He⁺ in a spherical cavity with a screening cloud: hypervirial bounds

In atomic units, H = −½∇² − 2/r + 0.3 − 0.004r² acts in the 3D continuum region r < 5, with ψ = 0 at r = 5. The terms after the first two are the potential of a uniform cloud of charge −1 that fills the ball. Use moments of the density to locate E, the lowest level with ℓ = 2, and its force on the wall at r = R = 5, meaning −∂E/∂R at fixed potential. Levels are counted within that sector.

Bounds, including intermediate ones, are rounded outwards (lower ones down, upper ones up), and the e at which the search starts is rounded down. Gaps come from the printed numbers.

With r = 5x and e = 50E, u = r × (radial function) obeys −u″ + Qu = eu, where Q = 6/x² − 20/x + 15 − 5x². Let ∫u² dx = 1 and w = u′(1)². For g(0) = 0, the commutator with g∂ + ∂g gives ⟨Dg⟩ = g(1)w, where Dg = ½g‴ + 2(e − Q)g′ − Q′g. So
  g = x: w = 2e + 20⟨1/x⟩ − 30 + 20⟨x²⟩
  g = x²: w = 4e⟨x⟩ − 12⟨1/x⟩ + 60 − 60⟨x⟩ + 30⟨x³⟩
  g = x³: w = 6e⟨x²⟩ − 21 + 100⟨x⟩ − 90⟨x²⟩ + 40⟨x⁴⟩
  g = x⁴: w = 8e⟨x³⟩ − 24⟨x⟩ + 140⟨x²⟩ − 120⟨x³⟩ + 50⟨x⁵⟩
  g = x⁵: w = 10e⟨x⁴⟩ − 18⟨x²⟩ + 180⟨x³⟩ − 150⟨x⁴⟩ + 60⟨x⁶⟩
  g = x⁶: w = 12e⟨x⁵⟩ + 220⟨x⁴⟩ − 180⟨x⁵⟩ + 70⟨x⁷⟩
  g = x⁷: w = 14e⟨x⁶⟩ + 33⟨x⁴⟩ + 260⟨x⁵⟩ − 210⟨x⁶⟩ + 80⟨x⁸⟩
  g = x⁸: w = 16e⟨x⁷⟩ + 84⟨x⁵⟩ + 300⟨x⁶⟩ − 240⟨x⁷⟩ + 90⟨x⁹⟩
If Dg > 0 inside and g(1) ≤ 0, the two sides have opposite signs, so no level has that e. Dg is linear in e, so checking two energies excludes all between. The windows below are placed knowing the levels, from local-energy bounds.

The terms 0.3 − 0.004r² are at least 0.2. Removing the wall at r = 5 lowers every level, to the Coulomb level n = 2 + 1 = 3, so E ≥ −2²/(2·3²) + 0.2 ≥ −0.02223. The search therefore starts at e = −2.

g = x − 3x² + 2x³ has g(1) = 0 and
  x·Dg = e(2x − 12x² + 12x³) + 56 − 252x + 380x² − 160x³ − 90x⁴ + 80x⁵.
At e = −2 that is 56 − 256x + 404x² − 184x³ − 90x⁴ + 80x⁵, which stays above 2.5 on 0 < x < 1, coming closest near x = 0.56.
At e = 2 that is 56 − 248x + 356x² − 136x³ − 90x⁴ + 80x⁵, which stays above 0.42 on 0 < x < 1, coming closest near x = 0.57.
This excludes −2 ≤ e ≤ 2.

g = x + 16x³ − 57x⁴ + 59x⁵ − 19x⁶ has g(1) = 0 and
  x·Dg = e(2x + 96x³ − 456x⁴ + 590x⁵ − 228x⁶) + 20 − 366x + 2968x² − 10462x³ + 17460x⁴ − 12390x⁵ + 570x⁶ + 3540x⁷ − 1330x⁸.
At e = 2 that is 20 − 362x + 2968x² − 10270x³ + 16548x⁴ − 11210x⁵ + 114x⁶ + 3540x⁷ − 1330x⁸, which stays above 4.6 on 0 < x < 1, coming closest near x = 0.11.
At e = 6 that is 20 − 354x + 2968x² − 9886x³ + 14724x⁴ − 8850x⁵ − 798x⁶ + 3540x⁷ − 1330x⁸, which stays above 0.27 on 0 < x < 1, coming closest near x = 0.59.
This excludes 2 ≤ e ≤ 6.

g = x + 45x³ − 653x⁴ + 2314x⁵ − 3459x⁶ + 2356x⁷ − 604x⁸ has g(1) = 0 and
  x·Dg = e(2x + 270x³ − 5224x⁴ + 23140x⁵ − 41508x⁶ + 32984x⁷ − 9664x⁸) + 20 − 975x + 20172x² − 137102x³ + 494880x⁴ − 1028532x⁵ + 1151794x⁶ − 537120x⁷ − 97170x⁸ + 188480x⁹ − 54360x¹⁰.
At e = 24 that is 20 − 927x + 20172x² − 130622x³ + 369504x⁴ − 473172x⁵ + 155602x⁶ + 254496x⁷ − 329106x⁸ + 188480x⁹ − 54360x¹⁰, which stays above 0.57 on 0 < x < 1, coming closest near x = 0.74.
At e = 28 that is 20 − 919x + 20172x² − 129542x³ + 348608x⁴ − 380612x⁵ − 10430x⁶ + 386432x⁷ − 367762x⁸ + 188480x⁹ − 54360x¹⁰, which stays above 3.3 on 0 < x < 1, coming closest near x = 0.78.
This excludes 24 ≤ e ≤ 28.

Local-energy bounds show that the lowest level is the only one between e = 6 and 24, with the next Δ ≈ 41.9 higher. For each degree of g, linear programs extend chains of excluded windows inwards from those two values until the steps become small, each aimed part of the way to the known level and checked exactly. On what is left, any g with g(1) = 1 puts w between the extremes of Dg.
degree | new windows | e ≥ | e ≤ | gap/Δ | w ≥ | w ≤ | seconds
4 | 0 | 6 | 24 | 0.43 | 24 | 66 | 0.06
6 | 3 | 7 | 24 | 0.41 | 27 | 66 | 0.1
8 | 13 | 11.0 | 14.0 | 0.072 | 36.1 | 42.7 | 0.4
10 | 15 | 11.678 | 11.766 | 0.0021 | 37.53 | 37.73 | 0.5
12 | 15 | 11.731 | 11.742 | 2.6e-4 | 37.651 | 37.675 | 0.7
14 | 14 | 11.73682 | 11.73718 | 8.6e-6 | 37.66306 | 37.66386 | 0.8
The best of these give 0.2347364 ≤ E ≤ 0.2347436, and the force w/(2R³) = w/250 lies between 0.1506522 and 0.1506555.

The eigenfunction has e ≈ 11.74, ⟨1/x⟩ ≈ 1.837, ⟨x⟩ ≈ 0.5911 and ⟨x²⟩ ≈ 0.3726 (uncertified), so the first relation reads w ≈ 23.48 + 36.74 − 30.00 + 7.45 ≈ 37.7.